Raising a lower bound with T1 and T2 operators, a few at a time: 7 electrons in 6 orbitals of O=CH···H···SiH₃ with H1 1.15 Å from C and 2.16 Å from Si

The reacting complex O=CH···H···SiH₃, with H1 1.15 Å from C and 2.16 Å from Si, in a straight line. Bond lengths in Å: Si–H8 1.46. We keep 7 electrons in 6 localized ROHF/cc-pVDZ orbitals of the doublet, and freeze the other 26. Filled in the mean field: 1 = σ(H1–C), 2 = p(O), 3 = σ(Si–H8). Half filled: 4 = sp(Si). Empty: 5 = σ*(Si–H8), 6 = σ*(H1–C).

Let a_p and b_p remove an up and a down electron from orbital p, and E_pq = a_p†a_q + b_p†b_q. Then H = Σ h_pq E_pq + ½ Σ (pq|rs) (E_pq E_rs − δ_qr E_ps) is defined by these rounded integrals, with h_pq = h_qp and (pq|rs) = (qp|rs) = (rs|pq). Any others are set to zero. That can drop small repulsion integrals, apart from their mean field, which we add to h. With that and the rounding, this H is only a model of the active space. Energies are in millihartree.
h11 = −2631, h22 = −2283, h33 = −2045, h44 = −1818, h55 = −1385, h66 = −1737, h12 = −77, h13 = −18, h14 = 62, h15 = −16, h16 = −14, h23 = 4, h24 = 7, h26 = 31, h34 = −69, h35 = 1, h36 = 13, h45 = −63, h46 = −134, h56 = 19
(11|11) = 674, (11|22) = 303, (11|33) = 177, (11|44) = 299, (11|55) = 187, (11|66) = 613, (22|22) = 747, (22|33) = 123, (22|44) = 175, (22|55) = 125, (22|66) = 319, (33|33) = 584, (33|44) = 300, (33|55) = 483, (33|66) = 188, (44|44) = 396, (44|55) = 310, (44|66) = 304, (55|55) = 451, (55|66) = 197, (66|66) = 604
(12|12) = 6, (14|14) = 35, (16|16) = 145, (24|24) = 8, (26|26) = 21, (34|34) = 22, (35|35) = 108, (45|45) = 26, (46|46) = 33
(11|12) = −7, (11|14) = −77, (11|15) = 4, (11|16) = 23, (11|24) = −7, (11|26) = −47, (11|34) = 24, (11|35) = 16, (11|46) = 74, (22|12) = 22, (22|14) = −36, (22|16) = −44, (22|24) = 54, (22|26) = 66, (22|34) = 10, (22|35) = 6, (22|46) = 53, (33|12) = −6, (33|14) = 26, (33|15) = 6, (33|16) = 17, (33|24) = −15, (33|26) = −4, (33|34) = −28, (33|35) = −79, (33|36) = −4, (33|45) = 45, (33|46) = −41, (33|56) = −10, (44|12) = −11, (44|13) = 5, (44|14) = 33, (44|16) = 32, (44|24) = −22, (44|26) = −14, (44|34) = 29, (44|35) = 36, (44|36) = −9, (44|46) = −28, (55|12) = −7, (55|14) = 28, (55|16) = 19, (55|24) = −16, (55|26) = −5, (55|34) = −20, (55|35) = −61, (55|45) = 25, (55|46) = −40, (55|56) = −5, (66|12) = −7, (66|14) = −58, (66|16) = 31, (66|24) = −6, (66|26) = −44, (66|34) = 23, (66|35) = 19, (66|46) = 68
(12|14) = −6, (12|16) = −22, (12|46) = 5, (14|16) = 34, (14|24) = −6, (14|26) = 5, (14|34) = 4, (14|35) = 5, (14|46) = −25, (15|45) = 4, (16|24) = −6, (16|26) = −9, (16|34) = 5, (16|46) = −24, (24|26) = 10, (24|46) = 5, (26|46) = −5, (34|35) = 26, (34|36) = −6, (34|45) = 6, (35|36) = −6, (35|45) = −19, (35|46) = −7, (36|45) = −4, (45|56) = −8

E₀ is the lowest energy of this finite-basis H for 7 electrons with total spin 1/2. ⟨H⟩ is linear in the moments γ_pq = ⟨E_pq⟩ and Γ(pq|rs) = ⟨E_pq E_rs⟩ − δ_qr γ_ps, the spin-free one- and two-electron reduced density matrices (RDMs). As H is real, we can take the state to be real, with γ_pq = γ_qp and Γ(pq|rs) = Γ(rs|pq) = Γ(qp|sr). Minimizing ⟨H⟩ over all values of the moments that meet a chosen set of necessary conditions is a semidefinite program, and gives a lower bound (the variational 2-RDM method, or bootstrap).

Our operators are the excitations E_pq, the triplet excitations M_pq = √6 b_p†a_q, the singlet pairs S_pq = b_q a_p + b_p a_q, the triplet pairs T_pq = √6 a_q a_p, the hole pairs S† and T†, and c_p = √2 a_p and c†. The square roots only clear fractions. Averaging a state over all directions of its spin leaves γ and Γ unchanged, so we always do so, for trial states too. Then γ and Γ determine the averages of our operators' products, through ⟨a_p†a_q⟩ = γ_pq/2, ⟨a_p†b_r†b_s a_q⟩ = [2Γ(pq|rs) + Γ(ps|rq)]/6 and ⟨a_p†a_r†a_s a_q⟩ = [Γ(pq|rs) − Γ(ps|rq)]/6, and the same with a and b exchanged.

The N-representability conditions that we impose are:
- Sum rules, two for the number of electrons and one for the total spin: Σ γ_pp = 7, Σ_r Γ(pq|rr) = 6γ_pq and Σ Γ(pq|qp) = −12.
- The square O†O has ⟨O†O⟩ ≥ 0 for every real combination O of the operators in a chosen basis, so that their moment matrix ⟨A†B⟩ is positive semidefinite. It has a block for each type of operator, and the constant 1 counts as type E. Complete blocks give the P (S, T), Q (S†, T†) and G (E, M) conditions.

For a cubic operator O, the three-body terms cancel in the anticommutator {O†, O} = O†O + OO†, which we take as its square. So ⟨{O†, O}⟩ ≥ 0 is one more condition on the same moments (Erdahl). Cubic operators in the basis get blocks of their own, with entries ⟨{A†, B}⟩. The blocks Ec and Ma hold the products E_pq c_r (spin 1/2) and M_pq a_r (spin 3/2), and if complete they give the T2 condition. Sc and Ta hold S_pq c_r (spin 1/2) and T_pq a_r (spin 3/2), and give T1. Not all are independent, as S_pq c_r + S_qr c_p + S_rp c_q = 0. As in the T2′ condition, block Ec can also take linear operators L′ and L″, through ⟨(O + L′)†(O + L′) + (O + L″)(O + L″)†⟩ ≥ 0. We still write this as ⟨{O†, O}⟩, counting L′ and L″ among O's terms and marking them, as in c1′ and c1″.

This H is small enough to diagonalize, so we do that first. To make a trial state, we take the main kets of the exact lowest state, and optimize and round their amplitudes. This trial state, which we don't normalize, gives an upper bound. In its kets, pq creates the singlet pair a_p†b_q† + a_q†b_p†, pp creates a_p†b_p†, and a lone p creates a_p†.
ψ = 1000|11 22 33 4⟩ − 87|11 22 55 4⟩ − 82|22 33 66 4⟩ − 34|22 33 46 1⟩ + 28|11 22 44 5⟩ + 27|22 33 44 6⟩ − 20|11 22 55 3⟩ − 17|22 33 66 1⟩ − 16|16 22 33 4⟩ − 14|11 22 34 5⟩ − 12|22 33 44 1⟩ − 10|11 33 66 4⟩ − 10|12 33 66 4⟩ + 9|11 33 44 2⟩ + 9|11 33 46 2⟩ − 7|11 22 33 5⟩ − 7|16 33 44 2⟩ + 7|22 55 66 4⟩ + 6|11 33 44 6⟩ − 4|11 22 56 3⟩ + 4|11 22 56 4⟩ + 4|11 26 33 4⟩ + 3|11 22 33 6⟩ − 3|11 22 35 4⟩ − 3|11 22 44 6⟩ − 3|14 22 55 6⟩ + 3|16 22 44 3⟩ + 3|22 33 55 1⟩ + 3|22 35 44 1⟩ − 2|11 33 66 2⟩ − 2|22 44 55 6⟩ − 2|22 44 66 5⟩ + 2|22 55 66 1⟩ + 2|22 55 66 3⟩ + |12 55 66 4⟩ − |16 22 55 4⟩ + |22 34 66 5⟩
Its energy is U ≈ −9874.070, and its correlation energy, counted from its first ket, is 26. The orbitals hold 1.98, 2.00, 1.98, 1.00, 0.02 and 0.02 electrons. By the gap we mean U minus the lower bound, and by a gain or loss a rise or fall of the lower bound. We also use E₀ to judge our progress and decide when to stop.

We start with every linear and quadratic operator in the basis. The bound is then −9875.991.

At each step we look for single operators or small groups that would rule out the current minimizer, and shortlist them, mainly by cheap estimates that use ψ. We try each candidate by solving again, and keep the one that raises the bound most per operator. Those that we show or work through are picked afterwards: the winner, and a sample that favours large gains and violations. Choices are made before rounding, and ties or very near ties are broken arbitrarily. Gains, losses and computed bounds follow from the rounded gaps, so a very small gain or loss shows as zero. Moments, matrix entries, weights and other diagnostics are each rounded from unrounded values, so they can disagree in the last digits, or show as zero when small. Numbers are computed in floating point unless they are called proved. Proved bounds are rounded outwards, and the windows between them come from the printed numbers, as do percentages. By the minimizer we mean the optimal moments, taken near their analytic centre if they aren't unique.

The dual solution is a certificate: it writes ⟨H⟩ as the bound plus nonnegative terms, such as weighted squares. A term's slack is its value in ψ, so the slacks add up to the gap and show where the bound, or ψ, falls short. In a tight certificate, an operator's square can therefore have a large weight only if the operator nearly annihilates ψ. A certificate's split into squares isn't unique, so squares that we quote in different places can come from different splits.

Step 1. The gap is 1.921. We try 14 candidates, and show 8.
Terms with most slack, taking at most one from each block: the square of E45 + 0.87 E35 − 0.83 E34 − 1.23 + … with weight 17 has 0.34; the square of M35 − 0.84 M16 + 0.28 M26 + 0.17 M11 + … with weight 75 has 0.26.
(a) The minimizer has Γ(66|66) = 0.0170 (0.0145 in ψ) and Γ(46|64) = −0.0049 (−0.0068 in ψ; coefficient 33 in ⟨H⟩, counting every term with this moment). For A = M64a6,
⟨{A†, A}⟩ = 3γ66 − Γ(44|66) − 2Γ(46|64) − 3Γ(66|66) = −0.0064
So O = A has ⟨{O†, O}⟩ = −0.0064, against 0.0045 in ψ.
Adding M64a6 gains 0.021.
(b) The minimizer has Γ(45|54) = −0.015 (−0.008 in ψ; coefficient 26 in ⟨H⟩) and γ55 = 0.0192 (0.0170 in ψ). For A = S45c3,
⟨{A†, A}⟩ = 4 − 2γ33 − 2γ44 − 2γ55 + Γ(33|44) + Γ(33|55) + 2Γ(44|55) + 2Γ(45|54) = −0.010
So O = A has ⟨{O†, O}⟩ = −0.010, against 0.0006 in ψ.
Adding S45c3 gains 0.115.
(c) The minimizer has Γ(45|54) = −0.015 (−0.008 in ψ; coefficient 26 in ⟨H⟩). For A = E45c3,
⟨{A†, A}⟩ = 2γ44 − Γ(33|44) + Γ(33|55) + 2Γ(45|54) = −0.009
So O = A has ⟨{O†, O}⟩ = −0.0090, against 0.0032 in ψ.
Adding E45c3 gains 0.088.
Gains from other candidates: E43c5 → 0.022; E54c5 and E55c4 → 0.100; S34c5 → 0.032; S34c5 and S45c3 → 0.152; T14a6 → 0.103.
We keep S45c3, which takes three electrons from σ(Si–H8), sp(Si) and σ*(Si–H8).

Step 2. The gap is 1.806. We try 48 candidates, and show 5.
The off-diagonal moments that lower the minimizer's energy most, relative to ψ, are Γ(11|14) = 0.019 (0.012 in ψ; coefficient −154 in ⟨H⟩), γ46 = 0.0101 (0.0067 in ψ; coefficient −268 in ⟨H⟩) and Γ(14|22) = 0.042 (0.029 in ψ; coefficient −72 in ⟨H⟩).
Gains from some candidates: M53a5, M63a5 and M63a6 → 0.009; S13c5 → 0.002; S34c5 → 0.037; S35c4 → 0.037; S36c5 → 0.003.
A larger group can help where its members can't. So when progress is slow, we may also add many of a block's operators at once, and repeatedly drop those that the certificate needs least. Of the groups along the way that are small enough for one step (never over 14) and keep over 15% of the gain that the pruning starts with, we take the one that gains most per operator. Blocks that are hardly violated or lack fewer than four operators are left out. A dash means that the operators added gain too little to be worth pruning, or that pruning left no such group. In blocks Ec, Ma and Sc the pruning starts from only 64 of the missing operators.
block | lowest eigenvalue if complete | missing operators | gain from all | group left by pruning | its gain | per operator
Ec | −0.026 | 228 | 1.754 | E43c5, E45c5, E65c3 | 0.116 | 0.039
Ma | −0.011 | 90 | 1.182 | M11a4, M14a6, M33a4, M33a5, M34a5, M43a4, M44a6, M53a4, M53a5, M54a5, M61a6, M63a4, M64a6 | 0.596 | 0.046
Sc | −0.025 | 89 | 1.403 | S15c3, S33c4, S33c5, S46c5, S55c4 | 0.210 | 0.042
Ta | −0.0059 | 20 | 0.087 | – | – | –
We keep M11a4, M14a6, M33a4, M33a5, M34a5, M43a4, M44a6, M53a4, M53a5, M54a5, M61a6, M63a4 and M64a6.
Along the way we also measured S15c3, S33c5, S46c5 and S55c4 together, which would have gained 0.189. That is more per operator than our choice, but we passed them over for gaining too little in all.

Step 3. The gap is 1.210. We try 30 candidates, and show 5.
Gains from some candidates: M35a6 → 0.034; M44a5 → 0.034; M45a6 → 0.038; M63a5 → 0.017; T13a5 and T14a6 → 0.008.
We again add many operators at once and prune them. In blocks Ec, Ma and Sc the pruning starts from only 64 of the missing operators.
block | lowest eigenvalue if complete | missing operators | gain from all | group left by pruning | its gain | per operator
Ec | −0.023 | 228 | 1.158 | E35c5, E45c3, E45c5, E54c5, E63c5, E65c3 | 0.044 | 0.0073
Ma | −0.012 | 77 | 0.586 | M11a6, M41a4, M61a4 | 0.120 | 0.040
Sc | −0.020 | 89 | 0.857 | S11c4, S14c3, S22c1, S24c1, S33c4, S33c5, S44c5, S44c6, S55c3, S55c4, S56c4, S66c1, S66c2, S66c4 | 0.197 | 0.014
Ta | −0.0055 | 20 | 0.037 | – | – | –
We keep M11a6, M41a4 and M61a4.

Step 4. The gap is 1.090. We try 29 candidates, and show 4.
Gains from some candidates: E43c5 and E63c5 → 0.015; M45a6 → 0.040; M63a5 → 0.017; S35c1 → 0.008.
We again add many operators at once and prune them. In blocks Ec, Ma and Sc the pruning starts from only 64 of the missing operators.
block | lowest eigenvalue if complete | missing operators | gain from all | group left by pruning | its gain | per operator
Ec | −0.022 | 228 | 1.038 | E43c5, E45c5, E54c5, E65c3 | 0.037 | 0.0093
Ma | −0.011 | 74 | 0.466 | M22a4, M45a6 | 0.077 | 0.039
Sc | −0.019 | 89 | 0.765 | S11c4, S24c1, S33c5, S46c1, S55c4, S66c4 | 0.166 | 0.028
Ta | −0.0053 | 20 | 0.032 | – | – | –
We keep M45a6, which takes two electrons from σ*(Si–H8) and σ*(H1–C) and puts one into sp(Si).

Step 5. The gap is 1.050. We try 31 candidates, and show 12.
(a) The minimizer has Γ(33|46) = 0.021 (0.014 in ψ; coefficient −82 in ⟨H⟩). For A = M33a6, B = M33a4 and C = M64a6,
⟨{A†, A}⟩ = 3γ33 − 3Γ(33|33) − Γ(33|66) − 2Γ(36|63) = 0.0043
⟨{A†, B}⟩ = −Γ(33|46) − 2Γ(34|63) = −0.0038, ⟨{B†, B}⟩ = 3γ33 − 3Γ(33|33) − Γ(33|44) − 2Γ(34|43) = 0.0044
⟨{A†, C}⟩ = −Γ(33|46) − 2Γ(34|63) = −0.0038, ⟨{B†, C}⟩ = Γ(33|66) + 2Γ(36|63) = −0.0004, ⟨{C†, C}⟩ = 3γ66 − Γ(44|66) − 2Γ(46|64) − 3Γ(66|66) = 0.0059
So O = A + 0.8B + 0.6C has ⟨{O†, O}⟩ = −0.0018, against 0.0052 in ψ.
Adding M33a6 gains 0.010.
(b) The minimizer has Γ(55|55) = 0.0169 (0.0158 in ψ) and Γ(34|45) = −0.039 (−0.026 in ψ; coefficient 12 in ⟨H⟩). For A = M53a5, B = M34a5, C = M44a5 and D = M45a6,
⟨{A†, A}⟩ = 3γ55 − Γ(33|55) − 2Γ(35|53) − 3Γ(55|55) = 0.00434
⟨{A†, B}⟩ = −3Γ(34|35) = 0.0884, ⟨{B†, B}⟩ = 3γ33 − 2Γ(33|44) − 2Γ(33|55) − Γ(34|43) − Γ(35|53) + Γ(44|55) − Γ(45|54) = 2.99
⟨{A†, C}⟩ = −2Γ(34|45) − Γ(35|44) = 0.071, ⟨{B†, C}⟩ = 3γ34 − 3Γ(34|44) − 2Γ(34|55) − Γ(35|54) = 0.00, ⟨{C†, C}⟩ = 3γ44 − 3Γ(44|44) − Γ(44|55) − 2Γ(45|54) = 2.99
⟨{A†, D}⟩ = Γ(35|46) + 2Γ(36|45) = 0.048, ⟨{B†, D}⟩ = 3Γ(34|64) = 0.00, ⟨{C†, D}⟩ = 3Γ(44|46) + Γ(45|56) − Γ(46|55) = 0.02, ⟨{D†, D}⟩ = 3γ44 − 2Γ(44|55) − 2Γ(44|66) − Γ(45|54) − Γ(46|64) + Γ(55|66) − Γ(56|65) = 2.97
So O = A − 0.03B − 0.02C − 0.02D has ⟨{O†, O}⟩ = −0.00063, against 0.0015 in ψ.
Adding M44a5 gains 0.046.
Gains from other candidates: E43c5 and E63c5 → 0.009; M22a4 → 0.037; M22a5 → 0.006; M63a5 → 0.019; S15c3 → 0.009; S15c3, S35c1 and S44c6 → 0.020; S34c5, S35c1 and S36c5 → 0.019; S35c1 → 0.010; S44c3 → 0.005; S55c4 → 0.009.
We keep M44a5, which takes two electrons from sp(Si) and σ*(Si–H8) and puts one into sp(Si).

Step 6. The gap is 1.004. We try 48 candidates, and show 4.
Slack in each block or other part of the certificate, leaving out any that rounds to zero: E 0.33, M 0.19, S 0.11, S† 0.12, T 0.01, T† 0.01, Ma 0.23.
Gains from some candidates: M22a4 → 0.026; M35a6 → 0.029; M63a5 → 0.021; S35c1 → 0.010.
We again add many operators at once and prune them. In blocks Ec, Ma and Sc the pruning starts from only 64 of the missing operators.
block | lowest eigenvalue if complete | missing operators | gain from all | group left by pruning | its gain | per operator
Ec | −0.021 | 228 | 0.952 | E11c3, E33c5, E35c5, E43c5, E44c3, E46c3, E53c3, E54c5, E55c3, E55c4, E65c3, c5′, c5″ | 0.061 | 0.0047
Ma | −0.012 | 72 | 0.380 | M22a4, M35a6, M63a5 | 0.079 | 0.026
Sc | −0.020 | 89 | 0.680 | S11c4, S14c6, S46c1, S66c4 | 0.126 | 0.032
Ta | −0.0060 | 20 | 0.030 | – | – | –
We keep S11c4, S14c6, S46c1 and S66c4.

Step 7. The gap is 0.878. We try 31 candidates, and show 8.
Terms with most slack: the square of M33a5 + 0.86 M64a6 − 0.77 M11a4 − 0.65 M61a6 + … with weight 46 has 0.11; the square of E55 + E33 + 0.84 E44 − 1.36 + … with weight 97 has 0.10; the square of S33† − 0.5 S22† + 0.19 S44† − 0.18 S12† + … with weight 75 has 0.07.
(a) The minimizer has Γ(55|66) = 0.012 (0.000 in ψ). For A = M63a5 and B = M64a6,
⟨{A†, A}⟩ = 3γ66 + Γ(33|55) − 2Γ(33|66) − Γ(35|53) − Γ(36|63) − 2Γ(55|66) − Γ(56|65) = 0.0010
⟨{A†, B}⟩ = Γ(34|56) − Γ(36|54) = −0.0058, ⟨{B†, B}⟩ = 3γ66 − Γ(44|66) − 2Γ(46|64) − 3Γ(66|66) = 0.004
So O = A + 0.8B has ⟨{O†, O}⟩ = −0.0057, against 0.0047 in ψ.
Adding M63a5 gains 0.022.
(b) The minimizer has Γ(24|46) = −0.025 (−0.013 in ψ; coefficient 10 in ⟨H⟩) and γ66 = 0.0178 (0.0173 in ψ). For A = S46c1, B = S24c1, C = S11c4 and D = S66c4,
⟨{A†, A}⟩ = 4 − 2γ11 − 2γ44 − 2γ66 + Γ(11|44) + Γ(11|66) + 2Γ(44|66) + 2Γ(46|64) = 0.0057
⟨{A†, B}⟩ = −2γ26 + Γ(11|26) + 2Γ(24|46) + 2Γ(26|44) = −0.060, ⟨{B†, B}⟩ = 4 − 2γ11 − 2γ22 − 2γ44 + Γ(11|22) + Γ(11|44) + 2Γ(22|44) + 2Γ(24|42) = 1.98
⟨{A†, C}⟩ = 2γ16 − 2Γ(11|16) − 2Γ(14|46) − 2Γ(16|44) = −0.113, ⟨{B†, C}⟩ = 2γ12 − 2Γ(11|12) − 2Γ(12|44) − 2Γ(14|42) = 0.00, ⟨{C†, C}⟩ = 8 − 8γ11 − 4γ44 + 4Γ(11|11) + 4Γ(11|44) = 3.99
⟨{A†, D}⟩ = 2γ16 + 2Γ(14|46) − 2Γ(16|66) = 0.114, ⟨{B†, D}⟩ = −2Γ(16|26) = −0.05, ⟨{C†, D}⟩ = 4Γ(16|16) = −0.66, ⟨{D†, D}⟩ = 8 − 4γ44 − 8γ66 + 4Γ(44|66) + 4Γ(66|66) = 3.98
So O = A + 0.03B + 0.02C − 0.02D has ⟨{O†, O}⟩ = −0.0014, against 0.0013 in ψ.
Adding S24c1 gains 0.061.
Gains from other candidates: M31a3 → 0.004; M35a6 → 0.037; S15c3 → 0.021; S26c4 → 0.007; T13a5 and T14a6 → 0.005; T13a5, T14a6 and T15a6 → 0.006.
We keep S24c1, which takes three electrons from σ(H1–C), p(O) and sp(Si). The new certificate has S24c1 in the square of S46c1 − 0.61 S14c6 + 0.04 S11c4 + 0.03 S24c1 + …, with weight 30, and its cross terms with S24c1 supply 4.3 of the coefficient 10 of Γ(24|46) in ⟨H⟩.

In tables, O combines the new operators, and perhaps some already in the basis, so that its square has a negative average at the minimizer.

Step 8. The gap is 0.817. We try 30 candidates, and show 10.
Off the diagonal, the energy is lowered most by Γ(33|46) = 0.022 (0.014 in ψ; coefficient −82 in ⟨H⟩), Γ(11|14) = 0.0151 (0.0120 in ψ; coefficient −154 in ⟨H⟩), Γ(22|24) = −0.013 (−0.009 in ψ; coefficient 108 in ⟨H⟩) and Γ(14|22) = 0.035 (0.029 in ψ; coefficient −72 in ⟨H⟩).
The minimizer has Γ(14|33) = 0.035 (0.029 in ψ; coefficient 52 in ⟨H⟩). For A = M31a3, B = M33a4 and C = M11a4,
⟨{A†, A}⟩ = 3γ33 − Γ(11|33) − 2Γ(13|31) − 3Γ(33|33) = 0.0021
⟨{A†, B}⟩ = 2Γ(13|34) + Γ(14|33) = 0.0032, ⟨{B†, B}⟩ = 3γ33 − 3Γ(33|33) − Γ(33|44) − 2Γ(34|43) = 0.0030
⟨{A†, C}⟩ = −2Γ(13|34) − Γ(14|33) = −0.0032, ⟨{B†, C}⟩ = −Γ(11|33) − 2Γ(13|31) = −0.0009, ⟨{C†, C}⟩ = 3γ11 − 3Γ(11|11) − Γ(11|44) − 2Γ(14|41) = 0.004
So O = A − 0.6B + 0.5C has ⟨{O†, O}⟩ = −0.0023, against 0.0037 in ψ.
Adding M31a3 gains 0.004.
Other candidates:
add | O | ⟨{O†, O}⟩ | in ψ | gain
M22a4 | M11a4 + 0.7 M22a4 + 0.6 M11a6 + 0.5 M33a4 + 0.03 M41a4 + 0.03 M61a4 | −0.00054 | 0.0019 | 0.033
M35a6 | M53a5 + 0.28 M54a5 − 0.03 M34a5 − 0.018 M44a5 − 0.016 M45a6 − 0.01 M35a6 | −0.00019 | 0.0010 | 0.038
M54a6 | M53a5 + 0.2 M54a6 − 0.03 M34a5 − 0.02 M44a5 − 0.02 M45a6 | −0.00043 | 0.0035 | 0.005
M63a5 | M63a5 + 0.8 M64a6 | −0.0055 | 0.0047 | 0.023
S15c3 | S15c3 + S45c3 | −0.011 | 0.0017 | 0.021
S16c3 | S16c3 + S45c3 | −0.0036 | 0.0029 | 0.002
S34c5, S35c1, S44c6 | S45c3 − 0.9 S35c1 − 0.8 S34c5 − 0.8 S44c6 | −0.026 | 0.0077 | 0.032
S35c1 | S35c1 − S45c3 | −0.0086 | 0.0016 | 0.017
T13a5, T14a6 | T13a5 + T14a6 | −0.010 | 0.0026 | 0.006
We keep M35a6, which takes two electrons from σ*(Si–H8) and σ*(H1–C) and puts one into σ(Si–H8).

Step 9. The gap is 0.779. We try 30 candidates, and show 8.
The minimizer has γ55 = 0.0181 (0.0170 in ψ) and Γ(44|55) = 0.0161 (0.0169 in ψ). For A = S44c5,
⟨{A†, A}⟩ = 8 − 8γ44 − 4γ55 + 4Γ(44|44) + 4Γ(44|55) = −0.0041
So O = A has ⟨{O†, O}⟩ = −0.0041, against 0.0059 in ψ.
Adding S44c5 gains 0.002.
Other candidates:
add | O | ⟨{O†, O}⟩ | in ψ | gain
M22a4 | M11a4 + 0.7 M22a4 + 0.6 M11a6 + 0.5 M33a4 + 0.03 M41a4 + 0.03 M61a4 | −0.00046 | 0.0019 | 0.034
M63a5 | M63a5 + 0.8 M64a6 | −0.0056 | 0.0047 | 0.025
S15c3 | S15c3 + S45c3 | −0.011 | 0.0017 | 0.023
S33c1 | S46c1 − 0.6 S14c6 + 0.04 S11c4 − 0.036 S66c4 + 0.03 S24c1 − 0.008 S33c1 | −0.00048 | 0.0016 | 0.014
S35c1 | S35c1 − S45c3 | −0.0089 | 0.0016 | 0.020
S46c2 | S46c1 − 0.1 S46c2 − 0.025 S66c4 + 0.023 S11c4 + 0.02 S24c1 | −0.00016 | 0.00059 | 0.011
T13a5, T14a6 | T13a5 + T14a6 | −0.010 | 0.0026 | 0.007
We keep M22a4, which takes two electrons from p(O) and sp(Si) and puts one into p(O). The new certificate has M22a4 in the square of M64a6 + 0.85 M33a5 − 0.85 M11a4 − 0.4 M22a4 + …, with weight 52.

Step 10. The gap is 0.745. We try 29 candidates, and show 4.
Slack by part: E 0.27, M 0.11, S 0.07, S† 0.11, T† 0.01, Ma 0.14, Sc 0.04.
Gains from some candidates: M63a5 → 0.023; S35c1 → 0.018; S35c6 → 0.004; T13a5 and T14a6 → 0.007.
We again add many operators at once and prune them. In blocks Ec, Ma and Sc the pruning starts from only 64 of the missing operators.
block | lowest eigenvalue if complete | missing operators | gain from all | group left by pruning | its gain | per operator
Ec | −0.022 | 228 | 0.693 | – | – | –
Ma | −0.013 | 70 | 0.248 | M12a6, M41a2, M42a4, M43a6, M61a2, M62a4, M63a5 | 0.072 | 0.010
Sc | −0.021 | 84 | 0.442 | S11c6, S33c1, S33c4, S44c5, S44c6, S46c2, S55c3 | 0.091 | 0.013
Ta | −0.0072 | 20 | 0.046 | – | – | –
We keep M63a5, which takes two electrons from σ(Si–H8) and σ*(Si–H8) and puts one into σ*(H1–C).

Step 11. The gap is 0.722. We try 29 candidates, and show 6.
The minimizer has Γ(33|46) = 0.022 (0.014 in ψ; coefficient −82 in ⟨H⟩). For A = M33a6, B = M33a4 and C = M64a6,
⟨{A†, A}⟩ = 3γ33 − 3Γ(33|33) − Γ(33|66) − 2Γ(36|63) = 0.003
⟨{A†, B}⟩ = −Γ(33|46) − 2Γ(34|63) = −0.0046, ⟨{B†, B}⟩ = 3γ33 − 3Γ(33|33) − Γ(33|44) − 2Γ(34|43) = 0.002
⟨{A†, C}⟩ = −Γ(33|46) − 2Γ(34|63) = −0.0046, ⟨{B†, C}⟩ = Γ(33|66) + 2Γ(36|63) = −0.0006, ⟨{C†, C}⟩ = 3γ66 − Γ(44|66) − 2Γ(46|64) − 3Γ(66|66) = 0.004
So O = A + 0.9B + 0.7C has ⟨{O†, O}⟩ = −0.0089, against 0.0061 in ψ.
Adding M33a6 gains 0.022.
Other candidates:
add | O | ⟨{O†, O}⟩ | in ψ | gain
E45c3, E63c5 | E63c5 + 0.8 E45c3 | −0.0054 | 0.0040 | 0.012
S15c3 | S15c3 + S45c3 | −0.010 | 0.0017 | 0.012
S35c1 | S35c1 − S45c3 | −0.0085 | 0.0016 | 0.016
S36c5 | S45c3 + 0.8 S36c5 | −0.0047 | 0.0024 | 0.014
S55c1 | S46c1 + 0.06 S55c1 − 0.024 S66c4 + 0.02 S11c4 + 0.02 S24c1 | −0.00023 | 0.0011 | 0.013
We keep M33a6, which takes two electrons from σ(Si–H8) and σ*(H1–C) and puts one into σ(Si–H8).

With 28 operators added, the bound is −9874.770 and the gap is 0.700. We stop here to keep the program small.

Gains from completing one block: Ec → 0.648; Ma → 0.203; Sc → 0.403; Ta → 0.024.
Completing every cubic block would leave a gap of 0.051.

To see which of the first 10 choices still matter, we take each out of the final basis in turn:
operators | gain when added | loss if removed now
S45c3 | 0.115 | 0.008
M11a4, M14a6, M33a4, M33a5, M34a5, M43a4, M44a6, M53a4, M53a5, M54a5, M61a6, M63a4, M64a6 | 0.596 | 1.058
M11a6, M41a4, M61a4 | 0.120 | 0.143
M45a6 | 0.040 | 0.036
M44a5 | 0.046 | 0.042
S11c4, S14c6, S46c1, S66c4 | 0.126 | 0.197
S24c1 | 0.061 | 0.065
M35a6 | 0.038 | 0.043
M22a4 | 0.034 | 0.041
M63a5 | 0.023 | 0.029

The sum-of-squares certificate for the conditions that we chose, rounded to rational numbers and verified in exact arithmetic, proves E₀ ≥ −9874.770. These are some of its main squares:
weight | operator | slack
438 | E16 + 0.12 E44 + 0.12 E66 − 0.46 + … | 0.04
283 | E35 + 0.09 E53 + 0.09 E44 − 0.27 + … | 0.06
214 | E33 + E55 − 0.45 E66 − 1.56 + … | 0.07
62 | M64a6 − 0.78 M11a4 − 0.7 M61a6 + 0.57 M33a5 + … | 0.09
51 | M53a5 + 0.68 M33a5 + 0.42 M54a5 − 0.36 M33a4 + … | 0.04
32 | S46c1 − 0.55 S14c6 − 0.1 S45c3 + 0.04 S11c4 + … | 0.04
To see why E35 and E53 go together, note that E35|11 22 55 4⟩ = E53|11 22 33 4⟩. These kets have amplitudes −87 and 1000 in ψ, so they cancel in E35 + 0.087 E53. Its square averages to 0.0013 in ψ, against 0.016 for E35 alone.
The sum E33 + E55 counts the electrons in σ(Si–H8) and σ*(Si–H8) together, and that number fluctuates much less than its parts: its variance is 0.0013 in ψ, against 0.034 for E33 alone.
Note that S46c1|22 33 46 1⟩ = S11c4|11 22 33 4⟩ and S46c1|16 22 33 4⟩ = −0.5 S11c4|11 22 33 4⟩. In ψ, |22 33 46 1⟩, |16 22 33 4⟩ and |11 22 33 4⟩ have amplitudes −34, −16 and 1000, so they cancel in S46c1 + 0.026 S11c4. Its square averages to 0.0033 in ψ, against 0.0064 for S46c1 alone.

With the trial state, we have proved −9874.770 ≤ E₀ ≤ −9874.069, a window of 0.701, or 2.7% of ψ's correlation energy. Our earlier diagonalization gave E₀ ≈ −9874.111, so the lower bound is off by 0.659 and the upper by 0.042.